One electron in Si₂H₄³¹⁺, with neighbouring nuclei 0.5 bohr apart

Nuclei of charges 14, 14, 1, 1, 1 and 1 are fixed at the corners ±x, ±y and ±z of a regular octahedron of edge 0.5 bohr. In atomic units and in the continuum, an electron has h = −∇²/2 − Σ Zₖ/rₖ. Bound its lowest level E.

Final and intermediate bounds are rounded outwards (lower ones down, upper ones up), with their coefficients rounded in the safe direction and distances between nuclei down. Gaps come from the printed bounds.

1. The united atom. With kinetic shares 7/16, 7/16, 1/32, 1/32, 1/32, 1/32, h is an average of atoms of charge 32, so E ≥ −32²/2 = −512.

2. A ball around each nucleus. For any vector field F, −∇² ≥ div F − F². Take F outward, of size Z(1 − x²) with x = r/a, in disjoint balls of radius a, and zero outside. In a ball that leaves the potential −W, with W ≤ Z²(1 − x²)²/2 + 2Zx/a + Σ Zₖ/(dₖ − ax), summed over the other nuclei at distances dₖ. That sum is convex, so it lies below its chord. The resulting quartic is convex for x ≥ 0.6, and below that x² − x⁴/2 ≥ 0.82x². Outside the balls the attraction is harmonic, so it peaks on a surface, where it's below W. Hence E ≥ −max W.
Nuclei 1 and 2, a = 0.325: the chord runs from 4/0.5 + 14/0.7071 ≤ 27.80 to 4/0.175 + 14/0.3821 ≤ 59.50, so
W ≤ 125.8 + 117.9x − 196x² + 98x⁴ ≤ max(125.8 + 117.9²/(4·160.72), 145.7) ≤ 147.5.
Nuclei 3, 4, 5 and 6, a = 0.175: the chord runs from 30/0.5 + 1/0.7071 ≤ 61.42 to 30/0.325 + 1/0.5321 ≤ 94.19, so
W ≤ 61.92 + 44.20x − x² + x⁴/2 ≤ max(61.92 + 0.6·44.20 − 0.36·0.82, 105.62) ≤ 105.7.
So E ≥ −147.5.

3. A trial state. Put e^(−s) at nucleus 1, with s = 14r. Its kinetic energy is (1/2)·14², and its potential is 14·v(s), with v = 1/s − (1/s + 1)e^(−2s).
Charge 14 at the centre: v = 1.
Charge 4 at distance 0.5: s = 7 and v ≥ 0.14285.
Charge 14 at distance 0.5√2: s ≤ 9.8995 and v ≥ 0.10101.
So E ≤ (1/2)·14² − 14·(14 + 4·0.14285 + 14·0.10101) ≤ −125.7.

Result: −147.5 ≤ E ≤ −125.7. Relative to the trial state's total binding, 125.7, the gaps are 307% (united atom) and 17.3% (balls). The nuclei repel by 116/0.5 + 198/(0.5√2) ≥ 512.0, so the total is at least 364.5, above the −98 of separated nuclei.

Second case. Nuclei of charges 14, 14, 1, 1, 1 and 1 are fixed at the corners ±x, ±y and ±z of a regular octahedron of edge 0.8 bohr.

1. The united atom. As in the last case.

2. A ball around each nucleus.
Nuclei 1 and 2, a = 0.52: the chord runs from 4/0.8 + 14/1.131 ≤ 17.38 to 4/0.28 + 14/0.611 ≤ 37.20, so
W ≤ 115.38 + 73.67x − 196x² + 98x⁴ ≤ max(115.38 + 73.67²/(4·160.72), 91.05) ≤ 123.9.
Nuclei 3, 4, 5 and 6, a = 0.28: the chord runs from 30/0.8 + 1/1.131 ≤ 38.39 to 30/0.52 + 1/0.851 ≤ 58.87, so
W ≤ 38.89 + 27.63x − x² + x⁴/2 ≤ max(38.89 + 0.6·27.63 − 0.36·0.82, 66.02) ≤ 66.1.
So E ≥ −123.9.

3. A trial state. Put e^(−s) at nucleus 1, with s = 14r. Its kinetic energy is (1/2)·14², and its potential is 14·v(s), with v = 1/s − (1/s + 1)e^(−2s).
Charge 14 at the centre: v = 1.
Charge 4 at distance 0.8: s = 11.2 and v ≥ 0.089285.
Charge 14 at distance 0.8√2: s ≤ 15.840 and v ≥ 0.063131.
So E ≤ (1/2)·14² − 14·(14 + 4·0.089285 + 14·0.063131) ≤ −115.3.

Result: −123.9 ≤ E ≤ −115.3. Relative to the trial state's total binding, 115.3, the gaps are 344% (united atom) and 7.5% (balls). The nuclei repel by 116/0.8 + 198/(0.8√2) ≥ 320.0, so the total is at least 196.1, above the −98 of separated nuclei.

Third case. Nuclei of charges 14, 14, 1, 1, 1 and 1 are fixed at the corners ±x, ±y and ±z of a regular octahedron of edge 2 bohr.

1. The united atom. As in the last case.

2. A ball around each nucleus.
Nuclei 1 and 2, a = 1.2: the chord runs from 4/2 + 14/2.828 ≤ 6.951 to 4/0.8 + 14/1.628 ≤ 13.60, so
W ≤ 104.951 + 29.99x − 196x² + 98x⁴ ≤ max(104.951 + 29.99²/(4·160.72), 36.941) ≤ 106.4.
Nuclei 3, 4, 5 and 6, a = 0.8: the chord runs from 30/2 + 1/2.828 ≤ 15.36 to 30/1.2 + 1/2.028 ≤ 25.50, so
W ≤ 15.86 + 12.64x − x² + x⁴/2 ≤ max(15.86 + 0.6·12.64 − 0.36·0.82, 28) = 28.
So E ≥ −106.4.

3. A trial state. Put e^(−s) at nucleus 1, with s = 14r. Its kinetic energy is (1/2)·14², and its potential is 14·v(s), with v = 1/s − (1/s + 1)e^(−2s).
Charge 14 at the centre: v = 1.
Charge 4 at distance 2: s = 28 and v ≥ 0.035714.
Charge 14 at distance 2√2: s ≤ 39.598 and v ≥ 0.025253.
So E ≤ (1/2)·14² − 14·(14 + 4·0.035714 + 14·0.025253) ≤ −104.9.

Result: −106.4 ≤ E ≤ −104.9. Relative to the trial state's total binding, 104.9, the gaps are 388% (united atom) and 1.4% (balls). The nuclei repel by 116/2 + 198/(2√2) ≥ 128.0, so the total is at least 21.6, above the −98 of separated nuclei.